The order of the low levels of BeLiH⁶⁺ (line, R = 0.6 bohr)

Two electrons move in the continuum around fixed nuclei: Li, Be and H lie on a line in that order, with spacing R, where R = 0.6. In atomic units Ĥ = h₁ + h₂ + 1/r₁₂, with h = −∇²/2 − 3/r_Li − 4/r_Be − 1/r_H. Energies omit the nuclear repulsion, 4/0.6 + 12/0.6 + 3/1.2 ≈ 29.167. The point group is C∞v, of whose rotations about the z axis only multiples of 45° are used to sort the states. Levels are numbered 1¹Σ⁺, 2¹Σ⁺, … in each sector. How much of their order can be proved?

Bounds are rounded outwards (lower ones down, upper ones up). Gaps come from the printed numbers.

The states of h below −1.56 are counted by the eigenvalues above 1 of its Birman–Schwinger kernel. Expanding that in 1950 Sturmians, with a bound on the rest, shows that eigenvalue number 31 is at most 0.942, so there are only 30: 10×σ + 6×π + 3×δ + φ. Gaussian orbitals |i⟩ approximate those, and 3×σ + 2×π more allow for correlation. Bounds on their residuals prove h ≥ Σ eᵢ|i⟩⟨i| − 1.56(1 − P), where P projects on all 37. These are the main ones used below, with their radius about the centre of charge, their mean inverse distance from each kind of centre (which shows where they sit) and their e:

orbital | √⟨r²⟩ | ⟨1/r_Li⟩ | ⟨1/r_Be⟩ | ⟨1/r_H⟩ | e
1σ | 0.423 | 2.14 | 3.85 | 1.45 | −14.976
2σ | 0.669 | 2.89 | 2.05 | 1.29 | −9.321
1π | 0.887 | 1.28 | 1.45 | 1.02 | −6.204
3σ | 1.13 | 0.97 | 1.50 | 1.47 | −5.640
4σ | 1.3 | 1.15 | 0.97 | 1.15 | −4.121
5σ | 1.6 | 0.98 | 0.88 | 0.68 | −3.671
2π | 1.4 | 0.90 | 0.88 | 0.87 | −3.594
1δ | 1.6 | 0.75 | 0.78 | 0.68 | −3.252
3π | 2.0 | 0.67 | 0.73 | 0.59 | −3.021
6σ | 2.3 | 0.54 | 0.71 | 0.67 | −2.778

Without repulsion a configuration has its bare energy, the sum of its e. A state with an electron outside P is only known to lie above −14.976 − 1.56 = −16.536, a ceiling on every bound from these orbitals. Bazley's projection restores part of the repulsion: by Cauchy–Schwarz, 1/r₁₂ is at least the operator that is (Q r₁₂ Q)⁻¹ on a set Q of configurations and 0 elsewhere, so that replacement lowers every level. Here Q holds all 1369 products, and the true Ĥ in the same space gives upper bounds (29 s). Each gap is relative to the level's distance below the one-electron ion at −14.972.

level | leading configuration (uncertified) | its bare energy | lower | upper | gap
1¹Σ⁺ | (1σ)² 98% | −14.976 − 14.976 = −29.952 | −27.761 | −27.579 | 1.4%
1³Σ⁺ | 1σ 2σ over 99% | −14.976 − 9.321 = −24.297 | −22.972 | −22.939 | 0.41%
2¹Σ⁺ | 1σ 2σ 98% | −14.976 − 9.321 = −24.297 | −22.392 | −22.220 | 2.4%
1³Π | 1σ 1π 99% | −14.976 − 6.204 = −21.180 | −20.014 | −19.979 | 0.70%
1¹Π | 1σ 1π 97% | −14.976 − 6.204 = −21.180 | −19.846 | −19.757 | 1.9%
2³Σ⁺ | 1σ 3σ 99% | −14.976 − 5.640 = −20.616 | −19.625 | −19.603 | 0.48%
3¹Σ⁺ | 1σ 3σ 96% | −14.976 − 5.640 = −20.616 | −19.451 | −19.360 | 2.1%
3³Σ⁺ | 1σ 4σ 94% | −14.976 − 4.121 = −19.097 | −18.237 | −18.203 | 1.1%
4¹Σ⁺ | 1σ 4σ 94% | −14.976 − 4.121 = −19.097 | −18.218 | −18.170 | 1.5%
4³Σ⁺ | 1σ 5σ 94% | −14.976 − 3.671 = −18.647 | −17.911 | −17.878 | 1.1%
5¹Σ⁺ | 1σ 5σ 94% | −14.976 − 3.671 = −18.647 | −17.869 | −17.808 | 2.2%
2³Π | 1σ 2π 97% | −14.976 − 3.594 = −18.570 | −17.778 | −17.745 | 1.2%
2¹Π | 1σ 2π 97% | −14.976 − 3.594 = −18.570 | −17.769 | −17.731 | 1.4%
1³Δ | 1σ 1δ 97% | −14.976 − 3.252 = −18.228 | −17.537 | −17.482 | 2.2%
1¹Δ | 1σ 1δ 97% | −14.976 − 3.252 = −18.228 | −17.535 | −17.474 | 2.4%
3³Π | 1σ 3π 96% | −14.976 − 3.021 = −17.997 | −17.377 | −17.353 | 1.0%
3¹Π | 1σ 3π 93% | −14.976 − 3.021 = −17.997 | −17.335 | −17.288 | 2.0%
5³Σ⁺ | 1σ 6σ 96% | −14.976 − 2.778 = −17.754 | −17.210 | −17.189 | 0.95%

The same calculation puts every other level at −17.174 or above, so exactly 5·1 + 4·2 + 5·3 + 4·6 = 52 states lie lower, counting each level's spin and spatial degeneracy. The proved order is 1¹Σ⁺ < 1³Σ⁺ < 2¹Σ⁺ < 1³Π < 1¹Π < 2³Σ⁺ < 3¹Σ⁺ < {3³Σ⁺, 4¹Σ⁺} < 4³Σ⁺ < 5¹Σ⁺ < {2³Π, 2¹Π} < {1³Δ, 1¹Δ} < 3³Π < 3¹Π < 5³Σ⁺, with overlapping enclosures in braces.

Separate Temple–Lehmann bounds with correlated Gaussians narrow 1¹Σ⁺ to [−27.5892380, −27.5892049], 1³Σ⁺ to [−22.941440, −22.941327], 2¹Σ⁺ to [−22.23445, −22.23372] and 1³Π to [−19.983267, −19.982564].

Where one configuration makes up at least half of both a triplet and a singlet of the same symmetry, the best of these enclosures test Hund's rule. The means are those of the pure configuration in each spin:

configuration | levels | ⟨r₁₂⟩ | ⟨1/r₁₂⟩ | singlet − triplet | lower level
1σ 2σ | 1³Σ⁺, 2¹Σ⁺ | 0.839, 0.627 | 1.38, 2.18 | [0.706877, 0.707720] | triplet
1σ 1π | 1³Π, 1¹Π | 0.955, 0.859 | 1.23, 1.52 | [0.136564, 0.226267] | triplet
1σ 3σ | 2³Σ⁺, 3¹Σ⁺ | 1.12, 1.09 | 1.04, 1.33 | [0.152, 0.265] | triplet
1σ 4σ | 3³Σ⁺, 4¹Σ⁺ | 1.28, 1.27 | 0.933, 0.998 | [−0.015, 0.067] | undecided
1σ 5σ | 4³Σ⁺, 5¹Σ⁺ | 1.56, 1.55 | 0.780, 0.875 | [0.009, 0.103] | triplet
1σ 2π | 2³Π, 2¹Π | 1.37, 1.37 | 0.860, 0.891 | [−0.024, 0.047] | undecided
1σ 1δ | 1³Δ, 1¹Δ | 1.51, 1.51 | 0.772, 0.786 | [−0.053, 0.063] | undecided
1σ 3π | 3³Π, 3¹Π | 1.90, 1.88 | 0.663, 0.737 | [0.018, 0.089] | triplet